A relativistic kinetic energy with a quartic potential on the line

(a) A particle on the line has H = √(p² + M²) + V with M = 1/2 and V = x⁴/4 + x²/4 + 4|x| (ħ = c = 1). Enclose its lowest energy E₀ among odd states.
(b) As in (a), with V = x⁴/4 + x²/2 + 4|x|.
(c) As in (a), with V = x⁴/4 + x² + 4|x|.

Bounds are rounded outwards (lower ones down, upper ones up), and Kato's constant is rounded down. Gaps and percentages come from the rounded numbers as printed.

(a) Writing ψ = xf(|x|) makes f a radial function in 3 dimensions, on which |p| acts as it does there. As e^(−t|p|) preserves positivity, Barta's |p| ≥ (|p|φ)/φ holds for φ > 0. On the Poisson kernel b(b² + x²)^(−2), and on its integral over b, |p| acts as −∂/∂b. Take x > 0, since all terms are even. By Cauchy–Schwarz, √(p² + M²) ≥ k|p| + M√(1 − k²) for 0 ≤ k ≤ 1.

Kato's inequality has the constant 2/π > 5/8 here, so |p| ≥ (5/8)/x. With k = 24/25 and U = V + (24/25)((5/8)/x),
  x(U − 37/12) = x⁵/4 + x³/4 + 4x² − 37x/12 + 3/5 = (6845/1728)(x − 72/185)² + x⁵/4 + x³/4 + 67x²/1728 ≥ 0
so E₀ ≥ 37/12 + 7/50 = 967/300 > 3.22.

φ = (4/25 + x²)^(−1) gives |p| ≥ (4/5)/(4/25 + x²). With k = 24/25 and U = V + (24/25)((4/5)/(4/25 + x²)),
  (25x² + 4)(U − 63/16) = 25x⁶/4 + 29x⁴/4 + 100x³ − 1559x²/16 + 16x + 69/20 = x(x − 1/2)²(25x³/4 + 25x²/4 + 191x/16 + 883/8) + (637/64)(x − 53/91)² + 307/4160 ≥ 0
so E₀ ≥ 63/16 + 7/50 = 1631/400 > 4.07.

φ = (729/1600 + x²)^(−2) gives |p| ≥ (81/40 − 40x²/27)/(729/1600 + x²). With k = 24/25 and U = V + (24/25)((81/40 − 40x²/27)/(729/1600 + x²)),
  (1600x² + 729)(U − 17/4) = 400x⁶ + 2329x⁴/4 + 6400x³ − 320159x²/36 + 2916x + 243/20 = (x − 5/8)²(400x⁴ + 500x³ + 1051x² + 120295x/16 + 3888/125) + 283907x²/4500 + 460553x/25600 ≥ 0
so E₀ ≥ 17/4 + 7/50 = 439/100 = 4.39.

Upper bound. The state f = e^(−a²x²/2) has ⟨H⟩ ≤ √(3a²/2 + 1/4) + 15/(16a⁴) + 3/(8a²) + 8/(√π·a), by concavity of the root. That is least near a = 2.10, and a = 2 gives E₀ ≤ 5/2 + 15/256 + 3/32 + 4/√π = 679/256 + 4/√π < 4.91.

So 4.39 ≤ E₀ ≤ 4.91, a gap of 12% of the height above M + min V (4.18). Numerically (uncertified) E₀ ≈ 4.680. On the same scale the lower bounds 3.22, 4.07 and 4.39 miss it by 35%, 15% and 6.9%, and the upper by 5.5%.

(b) Kato's inequality has the constant 2/π > 5/8 here, so |p| ≥ (5/8)/x. With k = 24/25 and U = V + (24/25)((5/8)/x),
  x(U − 63/20) = x⁵/4 + x³/2 + 4x² − 63x/20 + 3/5 = (x − 1/3)²(x³/4 + x²/6 + 7x/12 + 701/255) + (3721/2295)(x − 26/61)² ≥ 0
so E₀ ≥ 63/20 + 7/50 = 329/100 = 3.29.

φ = (4/25 + x²)^(−1) gives |p| ≥ (4/5)/(4/25 + x²). With k = 24/25 and U = V + (24/25)((4/5)/(4/25 + x²)),
  (25x² + 4)(U − 4) = 25x⁶/4 + 27x⁴/2 + 100x³ − 98x² + 16x + 16/5 = (x − 1/2)²(25x⁴/4 + 25x³/4 + 88x²/5 + 576x/5 + 64/5) + 47x⁴/80 + 67x³/80 ≥ 0
so E₀ ≥ 4 + 7/50 = 207/50 = 4.14.

φ = (4/9 + x²)^(−2) gives |p| ≥ (2 − 3x²/2)/(4/9 + x²). With k = 24/25 and U = V + (24/25)((2 − 3x²/2)/(4/9 + x²)),
  (9x² + 4)(U − 69/16) = 9x⁶/4 + 11x⁴/2 + 36x³ − 19909x²/400 + 16x + 3/100 = (x − 3/5)²(9x⁴/4 + 27x³/10 + 793x²/100 + 5568x/125 + 1/12) + 4453x²/6000 + 401x/6250 ≥ 0
so E₀ ≥ 69/16 + 7/50 = 1781/400 > 4.45.

Upper bound. The state f = e^(−a²x²/2) has ⟨H⟩ ≤ √(3a²/2 + 1/4) + 15/(16a⁴) + 3/(4a²) + 8/(√π·a), by concavity of the root. That is least near a = 2.15, and a = 2 gives E₀ ≤ 5/2 + 15/256 + 3/16 + 4/√π = 703/256 + 4/√π < 5.01.

So 4.45 ≤ E₀ ≤ 5.01, a gap of 13% of the height above M + min V (4.26). Numerically (uncertified) E₀ ≈ 4.757. On the same scale the lower bounds 3.29, 4.14 and 4.45 miss it by 34%, 14% and 7.2%, and the upper by 5.9%.

(c) Kato's inequality has the constant 2/π > 5/8 here, so |p| ≥ (5/8)/x. With k = 24/25 and U = V + (24/25)((5/8)/x),
  x(U − 16/5) = x⁵/4 + x³ + 4x² − 16x/5 + 3/5 = x(x − 2/5)²(x²/4 + x/5 + 28/25) + (608/125)(x − 33/95)² + 777/59375 ≥ 0
so E₀ ≥ 16/5 + 7/50 = 167/50 = 3.34.

φ = (4/25 + x²)^(−1) gives |p| ≥ (4/5)/(4/25 + x²). With k = 24/25 and U = V + (24/25)((4/5)/(4/25 + x²)),
  (25x² + 4)(U − 3999/980) = 25x⁶/4 + 26x⁴ + 100x³ − 19211x²/196 + 16x + 141/49 = (x − 1/2)²(25x⁴/4 + 25x³/4 + 491x²/16 + 1033x/8 + 1543/784) + (67329/3136)(x − 1/3)² ≥ 0
so E₀ ≥ 3999/980 + 7/50 = 20681/4900 > 4.22.

Upper bound. The state f = e^(−a²x²/2) has ⟨H⟩ ≤ √(3a²/2 + 1/4) + 15/(16a⁴) + 3/(2a²) + 8/(√π·a), by concavity of the root. That is least near a = 2.26, and a = 5/2 gives E₀ ≤ √154/4 + 3/125 + 6/25 + 16/(5√π) < 5.18.

So 4.22 ≤ E₀ ≤ 5.18, a gap of 22% of the height above M + min V (4.40). Numerically (uncertified) E₀ ≈ 4.901. On the same scale the lower bounds 3.34 and 4.22 miss it by 35% and 15%, and the upper by 6.3%.